Two electrons in a harmonic trap with a barrier, in one dimension

Two electrons (ħ = m = 1) move in the continuum on the whole line, in the potential v(x) = 0.25x² + 2 exp(−x²). They have the softened Coulomb repulsion w(r) = 1/√(r² + 0.0625). E is the lowest singlet, and E′ the lowest triplet.

Bounds, including those on orbital energies and Onsager's cost, are rounded outwards (lower ones down, upper ones up). Gaps come from the printed numbers.

Cutting the line at ±6 with Neumann conditions can only lower E, and v ≥ 9.000 outside. With one or two electrons out there, their repulsion dropped and the rest bounded as below, the energy is at least 1.318 + 9.000 = 10.318 or 2 × 9.000 = 18.000. So a lower bound for |x| < 6 holds on the whole line, up to 10.318.

Inside the cuts, orbitals 1 to 3 have energies of at least 1.318, 1.474, 2.355. Dropping w gives E ≥ 2 × 1.318 = 2.636.

Onsager: w is positive definite, so the two electrons with countercharges 0.5 and 0.5 at −1.5 and 1.5 have energy ≥ 0, self-terms included. In place of their repulsion, v gains 0.5w(|x + 1.5|) + 0.5w(|x − 1.5|), at a cost of ½(2 + 0.5² + 0.5²)w(0) + 0.25w(3) ≤ 5.084. The new levels inside the cuts give E ≥ 2 × 2.447 − 5.084 = −0.190, worse than dropping w.

A preliminary trial state gives E ≤ 3.16. Bazley's inequality w ≥ P[P(w + c)⁻¹P]⁻¹P − c holds for any projection P and shift c > 0. If P keeps the orbital products with energy under the cutoff 3.16 + c, all others stay at or above 3.16, and a finite matrix gives the bound. For the orbitals (1,1) alone, ⟨w⟩ ≈ 1.100 would become 1/0.8271 − 0.5 ≈ 0.709 at c = 0.5. The cutoff 3.66 keeps (1,1), (1,2) and (2,2), where 1/(w + 0.5) ≈ [[0.827, 0, −0.303], [0, 0.555, 0], [−0.303, 0, 0.866]]. From unrounded entries and orbital energies, H becomes [[3.525, 0, 0.486], [0, 4.096, 0], [0.486, 0, 3.773]], which gives 3.147. The best trial state's main configurations in the first eight orbitals have these uncertified weights.
orbitals | energy | in that matrix's lowest state | in the best trial state
(1,1) | 2 × 1.318 = 2.636 | 0.6238 | 0.5947
(2,2) | 2 × 1.474 = 2.948 | 0.3762 | 0.3790
(1,3) | 1.318 + 2.355 = 3.673 | left out | 0.0255
(3,3) | 2 × 2.355 = 4.710 | left out | 0.0006
all others | – | under 0.0005 | 0.0002

Rayleigh–Ritz with walls at ±6 gives upper bounds, and gaps are relative to w's effect, 0.515.
c | cutoff | Neumann states | lower | upper | gap | time
0.5 | 3.66 | 3 | 3.147 | 3.201 | 10% | 30 ms
2 | 5.16 | 10 | 3.1501 | 3.1514 | 0.25% | 20 ms
5 | 8.16 | 29 | 3.15055 | 3.15090 | 0.068% | 30 ms
10 | 13.16 | 85 | 3.150650 | 3.150748 | 0.019% | 30 ms
30 | 33.16 | 327 | 3.1506865 | 3.1506966 | 0.0020% | 0.10 s
At the fixed cutoff 13.16, c = 0.5 gives 3.150259, c = 5 gives 3.150582, c = 10 gives 3.150650 and c = 11 gives only the omitted states' 13.16 − 11 = 2.16. Altogether 3.1506865 ≤ E ≤ 3.1506966.

The same method encloses the other state.
state | bound without w (inside the cuts) | main orbitals and weight | lower | upper | minus E
lowest triplet | 2.792 | (1,2), 98% | 3.1599513 | 3.1599555 | [0.0092547, 0.0092690]

Other repulsions give:
w | E | E′ − E
0.1/√(r² + 0.0625) | [2.73235, 2.73236] | [0.09932, 0.09934]
0.25/√(r² + 0.0625) | [2.83275, 2.83278] | [0.05579, 0.05583]
0.5/√(r² + 0.0625) | [2.95437, 2.95440] | [0.02685, 0.02690]
1.5/√(r² + 0.0625) | [3.32757, 3.32758] | [0.00396, 0.00398]